C⁵⁺ beside a point charge of −1 at a separation of 0.3, lowest π state: a lower bound from the local energy, built term by term

An electron moves around two fixed point charges on the z axis: A, of charge 6, at z = −0.15, and B, of charge −1, at z = 0.15. Its distances are a from A and b from B. E is the lowest level with angular momentum 1 about the z axis. In atomic units, without the constant Coulomb energy between A and B,
  H = −∇²/2 + V, with V = 1/b − 6/a.
A large variational calculation gives E ≈ −3.22307 (computed), and the continuum for this symmetry starts at 0. The task is to prove a lower bound without a basis set.

The configurations are |a − b| ≤ 0.3 ≤ a + b. Let c = (a² + b² − 0.09)/(2ab), the cosine of the angle between the directions to A and B. The lowest state is unique and has no nodes beyond those that its symmetry forces, so it is χ times a function of a and b, where χ = x + iy. As ∇²χ = 0, ∇²(χf) = χΔf, where Δf = ∇²f + 2∇χ·∇f/χ. Then
  |∇a|² = 1, |∇b|² = 1, ∇a·∇b = c, Δa = 4/a, Δb = 4/b.

The local energy of φ = χ exp(−S) is
  W = Hφ/φ = V + ΔS/2 − |∇S|²/2.
For any state ψ of this form, integration by parts gives ⟨ψ|H − W|ψ⟩ = ∫|∇ψ − ψ∇φ/φ|²/2 ≥ 0, so E ≥ inf W (Barta's inequality). Here S must be finite inside the region. It may have cusps, but no kink across a surface, which would add a delta function to W. W is concave in the coefficients of S, so optimizing them is a convex problem with one constraint for each configuration, and only a few constraints are active. Adding a multiple of f to S changes W at the rate Δf/2 − ∇S·∇f. It can raise the best bound by at most its coefficient times the sum of these rates, weighted by the active constraints' Lagrange multipliers. Limits are for ε → 0⁺. Where W diverges, the constraint is that its leading coefficient is not negative, and the rates are those of that coefficient. The rates use the printed coefficients. Multipliers and optimized values are only computed. The multipliers add up to 1, apart from those where W diverges, and negligible ones are left out. “Proved” means that W ≥ the bound, with its denominators cleared, was verified rigorously for all configurations by Bernstein subdivision. Proved bounds are rounded down, and the gaps and their percentages come from the bounds and E as printed.

Start with S = αa + βb, for which
  W = 2(α − 3)/a + (2β + 1)/b − α²/2 − β²/2 − αβc.
With β = −0.37 and α = 3.05, E ≥ −3.6 is proved, which leaves a gap of 0.38 to the computed E.
At the optimum, the active constraints are:
  (1) a = 1/ε, b = 1/ε + 0.3 (far away, on the axis, on the side of A): W → −α²/2 − αβ − β²/2, multiplier 0.84
  (2) a = 0.115, b = 0.185 (between A and B, on the side of A): W = −α²/2 + αβ − β²/2 + 400α/23 + 400β/37 − 39800/851, multiplier 0.16
Constraint (2) lies on a = 0.15 + 0.5ℓ, b = 0.15 − 0.5ℓ for some ℓ, where
  W = −(α − β)²/2 + 40(α − 3)/(3 + 10ℓ) + 20(2β + 1)/(3 − 10ℓ).

Each new term comes from a scan of simple ones, with constants sized from the variational wave function. Every candidate in turn is added, with all the coefficients roughly optimized, and one is picked by how much of the gap it closes, with a penalty for a long Δf. The other candidates shown are sampled afterwards, favouring those that gain, but leaving out any that beat it or nearly tie. Pairs of the candidates shown are tried too, though some may be skipped. A pair is kept only if it looks clearly better than those tried that include the term picked and have no tiny coefficient. The search also tries dropping a term that it added earlier, or changing any constant in it. These tries are reported only when they are adopted.

Round 1. About 50 candidates are tried for a term γf, including these:
  f = ln(0.05 + (a − b)²), Δf = 8(a − b)/(a(0.05 + (a − b)²)) − 8(a − b)/(b(0.05 + (a − b)²)) + 4(1 − c)/(0.05 + (a − b)²) + 8(a − b)²(c − 1)/(0.05 + (a − b)²)².
  f = ln(a² + b²), Δf = 20/(a² + b²) − 4a²/(a² + b²)² − 4b²/(a² + b²)² − 8abc/(a² + b²)².
  f = a²/(0.3 + a), Δf = 10/(0.3 + a) − 8a/(0.3 + a)² + 2a²/(0.3 + a)³.
  f = b²/(0.5 + b²), Δf = 4(5 + 2b²)/(1 + 2b²)³.
  f = ln(0.3 + a), Δf = 4/(a(0.3 + a)) − 1/(0.3 + a)².
  f = ln(0.5 + ab), Δf = 4a/(b(0.5 + ab)) + 4b/(a(0.5 + ab)) + 2c/(0.5 + ab) − a²/(0.5 + ab)² − b²/(0.5 + ab)² − 2abc/(0.5 + ab)².
  f = 1/(a + b), Δf = −4/(a(a + b)²) − 4/(b(a + b)²) + 4(1 + c)/(a + b)³.
With all the coefficients optimized again:
  f | rates at (1), (2) | weighted sum | best γ | bound
  ln(0.05 + (a − b)²) | 0, 61 | 9.8 | 0.0061 | −3.54
  ln(a² + b²) | 0, 220 | 35 | 0.017 | −3.25
  a²/(0.3 + a) | −2.7, 7.9 | −1.0 | −0.51 | −3.26
  b²/(0.5 + b²) | 0, 11 | 1.8 | 0.16 | −3.32
  ln(0.3 + a) | 0, 31 | 5.0 | 0.091 | −3.27
  ln(0.5 + ab) | 0, 6.2 | 0.99 | 0.075 | −3.52
  1/(a + b) | 0, −310 | −50 | −0.035 | −3.29
Keep ln(a² + b²), so that S = αa + βb + γ ln(a² + b²).
With γ = 0.017, β = −0.454 and α = 3.0025, E ≥ −3.248 is proved, which leaves a gap of 0.025.
At the optimum, the active constraints are:
  (1) a = 0.64, b = 0.67 (on the side of A): multiplier 0.778
  (2) a = 1/ε, b = 1/ε + 0.3 (far away, on the axis, on the side of A): W → −α²/2 − αβ − β²/2, multiplier 0.22
  (3) a = 0.0165, b = 0.2835 (between A and B, on the side of A): multiplier 0.002

Round 2. About 50 candidates are tried for a term δf, including these:
  f = b²/(1 + b²), Δf = 2(5 + b²)/(1 + b²)³.
  f = ln(1/200 + (a − b)²), Δf = 8(a − b)/(a(1/200 + (a − b)²)) − 8(a − b)/(b(1/200 + (a − b)²)) + 4(1 − c)/(1/200 + (a − b)²) + 8(a − b)²(c − 1)/(1/200 + (a − b)²)².
  f = b²/(3 + b), Δf = 10/(3 + b) − 8b/(3 + b)² + 2b²/(3 + b)³.
  f = ab/(a + b), Δf = 4a/(b(a + b)) + 4b/(a(a + b)) + 2c/(a + b) − 2a(3 + c)/(a + b)² − 2b(3 + c)/(a + b)² + 4ab(1 + c)/(a + b)³.
  f = ln(0.02 + (a − b)²), Δf = 8(a − b)/(a(0.02 + (a − b)²)) − 8(a − b)/(b(0.02 + (a − b)²)) + 4(1 − c)/(0.02 + (a − b)²) + 8(a − b)²(c − 1)/(0.02 + (a − b)²)².
  f = ab/(2 + a + b), Δf = 4a/(b(2 + a + b)) + 4b/(a(2 + a + b)) + 2c/(2 + a + b) − 2a(3 + c)/(2 + a + b)² − 2b(3 + c)/(2 + a + b)² + 4ab(1 + c)/(2 + a + b)³.
With all the coefficients optimized again:
  f | rates at (1), (2), (3) | weighted sum | best δ | bound
  b²/(1 + b²) | 0.33, 0, 5.7 | 0.27 | 0.011 | −3.2451
  ln(1/200 + (a − b)²) | 27, 0, −800 | 19 | 0.00036 | −3.2454
  b²/(3 + b) | 0.41, −2.5, 2.0 | −0.23 | −0.019 | −3.2449
  ab/(a + b) | 0.25, −1.3, 100 | 0.11 | 0.030 | −3.2464
  ln(0.02 + (a − b)²) | 9.7, 0, −650 | 6.2 | 0.0014 | −3.2399
  ab/(2 + a + b) | 0.28, −1.3, 14 | −0.040 | −0.13 | −3.2432
Keep ln(0.02 + (a − b)²), so that S = αa + βb + γ ln(a² + b²) + δ ln(0.02 + (a − b)²).
With δ = 0.0015, γ = 0.0166, β = −0.467 and α = 3.0128, E ≥ −3.2406 is proved, which leaves a gap of 0.018.
At the optimum, the active constraints are:
  (1) a = 0.72, b = 0.66 (on the side of B): multiplier 0.535
  (2) a = 0.68, b = 0.75 (on the side of A): multiplier 0.26
  (3) a = 1/ε, b = 1/ε + 0.3 (far away, on the axis, on the side of A): W → −α²/2 − αβ − β²/2, multiplier 0.2
  (4) a = 0.025, b = 0.275 (between A and B, on the side of A): multiplier 0.005

Round 3. About 45 candidates are tried for a term ηf, including these:
  f = a²/(1 + a), Δf = 10/(1 + a) − 8a/(1 + a)² + 2a²/(1 + a)³.
  f = ln(0.5 + a + b), Δf = 4/(a(0.5 + a + b)) + 4/(b(0.5 + a + b)) − 2(1 + c)/(0.5 + a + b)².
  f = ln(1/200 + (a − b)²).
  f = ln(1 + ab), Δf = 4a/(b(1 + ab)) + 4b/(a(1 + ab)) + 2c/(1 + ab) − a²/(1 + ab)² − b²/(1 + ab)² − 2abc/(1 + ab)².
  f = a²/(3 + a), Δf = 10/(3 + a) − 8a/(3 + a)² + 2a²/(3 + a)³.
With all the coefficients optimized again:
  f | rates at (1), (2), (3), (4) | weighted sum | best η | bound
  a²/(1 + a) | 0.29, 0.41, −2.5, 4.6 | −0.22 | −0.022 | −3.2387
  ln(0.5 + a + b) | −0.085, −0.18, 0, 110 | 0.46 | 0.017 | −3.2365
  ln(1/200 + (a − b)²) | −4.5, 0.37, 0, −540 | −5.0 | −0.00010 | −3.2393
  ln(1 + ab) | 0.61, 0.48, 0, 20 | 0.55 | 0.0021 | −3.2390
  a²/(3 + a) | 0.22, 0.29, −2.5, 1.6 | −0.30 | −0.013 | −3.2384
Keep ln(0.5 + a + b), so that S = αa + βb + γ ln(a² + b²) + δ ln(0.02 + (a − b)²) + η ln(0.5 + a + b).
With η = 0.02, δ = 0.002, γ = 0.009, β = −0.466 and α = 3.008, E ≥ −3.2369 is proved, which leaves a gap of 0.014.
At the optimum, the active constraints are:
  (1) a = 0.65, b = 0.74 (on the side of A): multiplier 0.531
  (2) a = 1.15, b = 1.24 (on the side of A): multiplier 0.46
  (3) a = 0.225, b = 0.075 (between A and B, on the side of B): multiplier 0.005
  (4) a = 0.055, b = 0.245 (between A and B, on the side of A): multiplier 0.004

Round 4. Try other constants in the term ln(0.02 + (a − b)²), written as ln((a − b)² + k):
  k = 0.003: −3.2429
  k = 0.01: −3.2394
  k = 0.05: −3.2344
  k = 0.1: −3.2332
Keep k = 0.1, so that S = αa + βb + γ ln(a² + b²) + δ ln(0.1 + (a − b)²) + η ln(0.5 + a + b).
With η = 0.04, δ = 0.01, γ = 0.0045, β = −0.47 and α = 3.002, E ≥ −3.2337 is proved, which leaves a gap of 0.011.
At the optimum, the active constraints are:
  (1) a = 0.92, b = 0.85 (on the side of B): multiplier 0.66
  (2) a = 0.83, b = 0.94 (on the side of A): multiplier 0.33
  (3) a = 0.055, b = 0.245 (between A and B, on the side of A): multiplier 0.01

Round 5. About 40 candidates are tried for a term ζf, including these:
  f = ln(3 + ab), Δf = 4a/(b(3 + ab)) + 4b/(a(3 + ab)) + 2c/(3 + ab) − a²/(3 + ab)² − b²/(3 + ab)² − 2abc/(3 + ab)².
  f = 1/(a + b).
  f = ln(0.05 + (a − b)²).
  f = b/(3 + a), Δf = 4/(b(3 + a)) − 4b/(a(3 + a)²) − 2c/(3 + a)² + 2b/(3 + a)³.
With all the coefficients optimized again:
  f | rates at (1), (2), (3) | weighted sum | best ζ | bound
  ln(3 + ab) | 0.033, 0.032, 2.6 | 0.058 | 0.075 | −3.2294
  1/(a + b) | 0.86, 0.86, −490 | −4.0 | −0.0015 | −3.2280
  ln(0.05 + (a − b)²) | 0.69, 0.59, −87 | −0.22 | −0.0088 | −3.2318
  b/(3 + a) | −0.039, −0.11, 3.0 | −0.032 | −0.10 | −3.2308
Keep 1/(a + b), so that S = αa + βb + γ ln(a² + b²) + δ ln(0.1 + (a − b)²) + η ln(0.5 + a + b) + ζ/(a + b).
With ζ = −0.0015, η = 0.024, δ = 0.012, γ = 0.0056, β = −0.4648 and α = 3.0045, E ≥ −3.2282 is proved, which leaves a gap of 0.0051.
At the optimum, the active constraints are:
  (1) a = 1, b = 1.13 (on the side of A): multiplier 0.8097
  (2) a = 0.45, b = 0.35 (on the side of B): multiplier 0.1
  (3) a = 0.33, b = 0.47 (on the side of A): multiplier 0.09
  (4) a = 0.04, b = 0.26 (between A and B, on the side of A): multiplier 0.0003

Round 6. Try other constants in the term ln(0.1 + (a − b)²), written as ln((a − b)² + k):
  k = 0.02: −3.2357
  k = 0.05: −3.2309
  k = 0.3: −3.2255
  k = 0.5: −3.2250
Keep k = 0.5, so that S = αa + βb + γ ln(a² + b²) + δ ln(0.5 + (a − b)²) + η ln(0.5 + a + b) + ζ/(a + b).
With ζ = −0.0034, η = 0.038, δ = 0.064, γ = 0, β = −0.4648 and α = 3.0016, E ≥ −3.22515 is proved, which leaves a gap of 0.0021.
At the optimum, the active constraints are:
  (1) a = 1.06, b = 1 (on the side of B): multiplier 0.74
  (2) a = 0.93, b = 1.12 (on the side of A): multiplier 0.13
  (3) a = 0.26, b = 0.45 (on the side of A): multiplier 0.09
  (4) a = 0.39, b = 0.33 (on the side of B): multiplier 0.04

Round 7. About 35 candidates are tried for a term κf, including these:
  f = ln(1 + a² + b²), Δf = 20/(1 + a² + b²) − 4a²/(1 + a² + b²)² − 4b²/(1 + a² + b²)² − 8abc/(1 + a² + b²)².
  f = ln(0.6 − a + b), Δf = −4/(a(0.6 − a + b)) + 4/(b(0.6 − a + b)) + 2(c − 1)/(0.6 − a + b)².
  f = a²/(1 + a²), Δf = 2(5 + a²)/(1 + a²)³.
  f = ln(1 + a), Δf = 4/(a(1 + a)) − 1/(1 + a)².
  f = ln(0.5 + ab).
  f = ln(0.3 + a).
The rates are left out, because not all their weighted sums are reliable.
With all the coefficients optimized again:
  f | best κ | bound
  ln(1 + a² + b²) | −0.0030 | −3.22457
  ln(0.6 − a + b) | −0.030 | −3.22421
  a²/(1 + a²) | −0.0030 | −3.22474
  ln(1 + a) | 0.0020 | −3.22503
  ln(0.5 + ab) | −0.0032 | −3.22457
  ln(0.3 + a) | 0.0012 | −3.22497
Keep ln(0.6 − a + b), so that S = αa + βb + γ ln(a² + b²) + δ ln(0.5 + (a − b)²) + η ln(0.5 + a + b) + ζ/(a + b) + κ ln(0.6 − a + b).
With κ = −0.03, ζ = −0.003, η = 0.035, δ = 0.047, γ = 0.0011, β = −0.4175 and α = 2.954, E ≥ −3.22425 is proved, which leaves a gap of 0.0012.
At the optimum, the active constraints are:
  (1) a = 1.07, b = 0.99 (on the side of B): multiplier 0.778
  (2) a = 0.28, b = 0.44 (on the side of A): multiplier 0.13
  (3) a = 0.96, b = 1.1 (on the side of A): multiplier 0.09
  (4) a = 0.43, b = 0.13 (on the axis, on the side of B): multiplier 0.002

Round 8. The term ln(a² + b²) now adds little, as the others alone can reach −3.22425.
Drop it, so that S = αa + βb + δ ln(0.5 + (a − b)²) + η ln(0.5 + a + b) + ζ/(a + b) + κ ln(0.6 − a + b).
With κ = −0.031, ζ = −0.0033, η = 0.038, δ = 0.0466, β = −0.41618 and α = 2.95232, E ≥ −3.22427 is proved, which leaves a gap of 0.0012.
At the optimum, the active constraints are:
  (1) a = 1.07, b = 0.97 (on the side of B): multiplier 0.44994
  (2) a = 0.95, b = 1.1 (on the side of A): multiplier 0.39
  (3) a = 0.28, b = 0.43 (on the side of A): multiplier 0.11
  (4) a = 0.41, b = 0.31 (on the side of B): multiplier 0.03
  (5) a = 1.2, b = 0.9 (on the axis, on the side of B): multiplier 0.02
  (6) a = 0.5, b = 0.2 (on the axis, on the side of B): multiplier 0.00006
Constraint (5) lies on a = 0.3 + b, where
  W = (354β − 360δ + 1180κ + 177)/(177b) + 20(177α + 180δ − 590κ − 531)/(177(3 + 10b)) − 20ζ/((3 + 10b)(0.3 + 2b)²) + 20η/((3 + 10b)(0.8 + 2b)) − 2ζ/(b(0.3 + 2b)²) + 4ζ/(0.3 + 2b)³ + 2η/(b(0.8 + 2b)) − 2η/(0.8 + 2b)² − (α + β − 2ζ/(0.3 + 2b)² + 2η/(0.8 + 2b))²/2.

Round 9. About 40 candidates are tried for a term γf, including these:
  f = (a − b)⁵, Δf = 20(a − b)⁴/a − 20(a − b)⁴/b + 40(1 − c)(a − b)³.
  f = ln(0.5 + ab).
  f = ln(0.05 + (a − b)²).
  f = (a − b)⁶, Δf = 24(a − b)⁵/a − 24(a − b)⁵/b + 60(1 − c)(a − b)⁴.
One more from the sample is left out, because its weighted sum of rates is unreliable.
With all the coefficients optimized again:
  f | rates at (1), (2), (3), (4), (5), (6) | weighted sum | best γ | bound
  (a − b)⁵ | 0.00061, −0.0017, −0.015, 0.0050, −0.023, −0.24 | −0.0024 | −0.13 | −3.22399
  ln(0.5 + ab) | −0.96, −0.98, 5.0, 4.7, −1.0, 7.6 | −0.14 | −0.0031 | −3.22376
  ln(0.05 + (a − b)²) | −0.24, −0.40, −3.4, −2.0, −2.4, −26 | −0.75 | −0.00044 | −3.22400
  (a − b)⁶ | 0.000096, 0.00041, 0.0036, 0.00078, −0.0081, −0.087 | 0.00046 | 0.32 | −3.22411
Keep ln(0.5 + ab), so that S = αa + βb + δ ln(0.5 + (a − b)²) + η ln(0.5 + a + b) + ζ/(a + b) + κ ln(0.6 − a + b) + γ ln(0.5 + ab).
With γ = −0.003, κ = −0.03, ζ = −0.0022, η = 0.04057, δ = 0.047, β = −0.4166 and α = 2.95506, E ≥ −3.22379 is proved, which leaves a gap of 0.00072.

In all, S = 2.95506a − 0.4166b + 0.047 ln(0.5 + (a − b)²) + 0.04057 ln(0.5 + a + b) − 0.0022/(a + b) − 0.03 ln(0.6 − a + b) − 0.003 ln(0.5 + ab)
gives E ≥ −3.22379. The gap is 0.19% of the first one, and 0.022% of the binding energy. Optimized, all the terms give −3.22376, and leaving out one that was added earlier would give:
  without ln(0.5 + (a − b)²): −3.2313
  without ln(0.5 + a + b): −3.2308
  without 1/(a + b): −3.2269
  without ln(0.6 − a + b): −3.22461